A waveguide of width 3 with one bulge

x | 0 | 2 | 6 | 8 | 10 | 16
ceiling | 3 | 3 | 5 | 2 | 2 | 2
floor | 0 | −1 | 0 | −2 | −2 | −1

Two hard walls run straight between these heights, and level beyond them. Bound the eigenvalues λₙ of −∇² below the continuum.

Bounds are rounded outwards (lower ones down, upper ones up), and all levels with the potential V are rounded down. Gaps and percentages come from the printed numbers.

The continuum's edge is π²/9 = 1.096623. A cross-section of width w costs at least V = π²/w², so the lowest level of −f″ + Vf is a lower bound. Trial states f(x) times the local transverse ground state instead see W = V + (π²(a² + ab + b²)/3 + (a − b)²/4)/w², where a and b are the floor's and ceiling's slopes. So every level of −f″ + Wf is an upper bound (Born–Huang).

x | w | a, b | Ww²
0 to 2 | 3 to 4 | −1/2, 0 | 13π²/12 + 1/16 = 10.75
2 to 6 | 4 to 5 | 1/4, 1/2 | 55π²/48 + 1/64 = 11.32
6 to 8 | 5 to 4 | −1, −3/2 | 31π²/12 + 1/16 = 25.56
8 to 10 | 4 | 0, 0 | π² = 9.870
10 to 16 | 4 to 3 | 1/6, 0 | 109π²/108 + 1/144 = 9.968

At the energy edge − κ², the solution that decays on the left starts with f′/f = κ. By Sturm, a level lies lower exactly if f has a node or ends with f′/f < −κ. In unit steps, integrate with each step's least V at κ = 0.76, and with its largest W at κ = 0.55. The integration carries unrounded values.

to x | w there | least V | f′/f | largest W | f′/f
1 | 7/2 | 0.806 | 0.603 | 1.195 | 0.609
2 | 4 | 0.617 | 0.441 | 0.878 | 0.433
3 | 17/4 | 0.546 | 0.326 | 0.708 | 0.238
4 | 9/2 | 0.487 | 0.221 | 0.627 | 0.049
5 | 19/4 | 0.437 | 0.112 | 0.559 | −0.196
6 | 5 | 0.395 | −0.016 | 0.502 | −0.665
7 | 9/2 | 0.395 | −0.148 | 1.262 | −0.613
8 | 4 | 0.487 | −0.212 | 1.597 | 0.054
9 | 4 | 0.617 | −0.148 | 0.617 | −0.128
10 | 4 | 0.617 | −0.062 | 0.617 | −0.366
11 | 23/6 | 0.617 | 0.035 | 0.678 | −0.786
12 | 11/3 | 0.672 | 0.175 | 0.741 | −4.2
13 | 7/2 | 0.734 | 0.323 | 0.814 | node
14 | 10/3 | 0.806 | 0.452 | 0.897 | –
15 | 19/6 | 0.888 | 0.557 | 0.994 | –
16 | 3 | 0.984 | 0.648 | 1.108 | –

The first ends above −0.76 with no node, so no level is below 0.5190. The second has a node, so λ₁ ≤ 0.7942. These and finer steps give these levels, where with V only the first is a bound:

step | levels with V | with W
1 | 0.5310, 0.7427, 0.9005, 1.0730 | 0.7881, 0.8505
1/4 | 0.5528, 0.7647, 0.9328, 1.09103 | 0.7497, 0.8271, 1.0845
1/32 | 0.5599, 0.7713, 0.9429, 1.09458 | 0.7395, 0.8207, 1.0766

Cutting off a lead 1.5 widths down with a Robin wall of coefficient κ leaves a tail that costs at least its threshold minus κ². So λₙ is at least the smaller of that and the cut region's n-th level, which finite elements bound by Lehmann–Goerisch. The same functions, with tails that decay at the rate κ, give upper bounds. Binding is the edge minus the upper bound.

n | κ | lower | upper | binding/edge | gap/binding
1 | 0.64 | 0.686900 | 0.686906 | 37.4% | 0.0015%
2 | 0.5459 | 0.798528 | 0.798530 | 27.2% | 0.00067%
3 | 0.2563 | 1.03088 | 1.03090 | 5.99% | 0.030%
4 | 0.03832 | 1.095148 | 1.095153 | 0.13% | 0.34%

Neumann cuts at x = 0 and 16 leave level 5 at or above 1.402, so exactly four levels lie below the edge. Of the binding energies of the first four, in steps of 1/32, V gives 131%, 109%, 234% and 139%, and W gives 87%, 93%, 30% and nothing.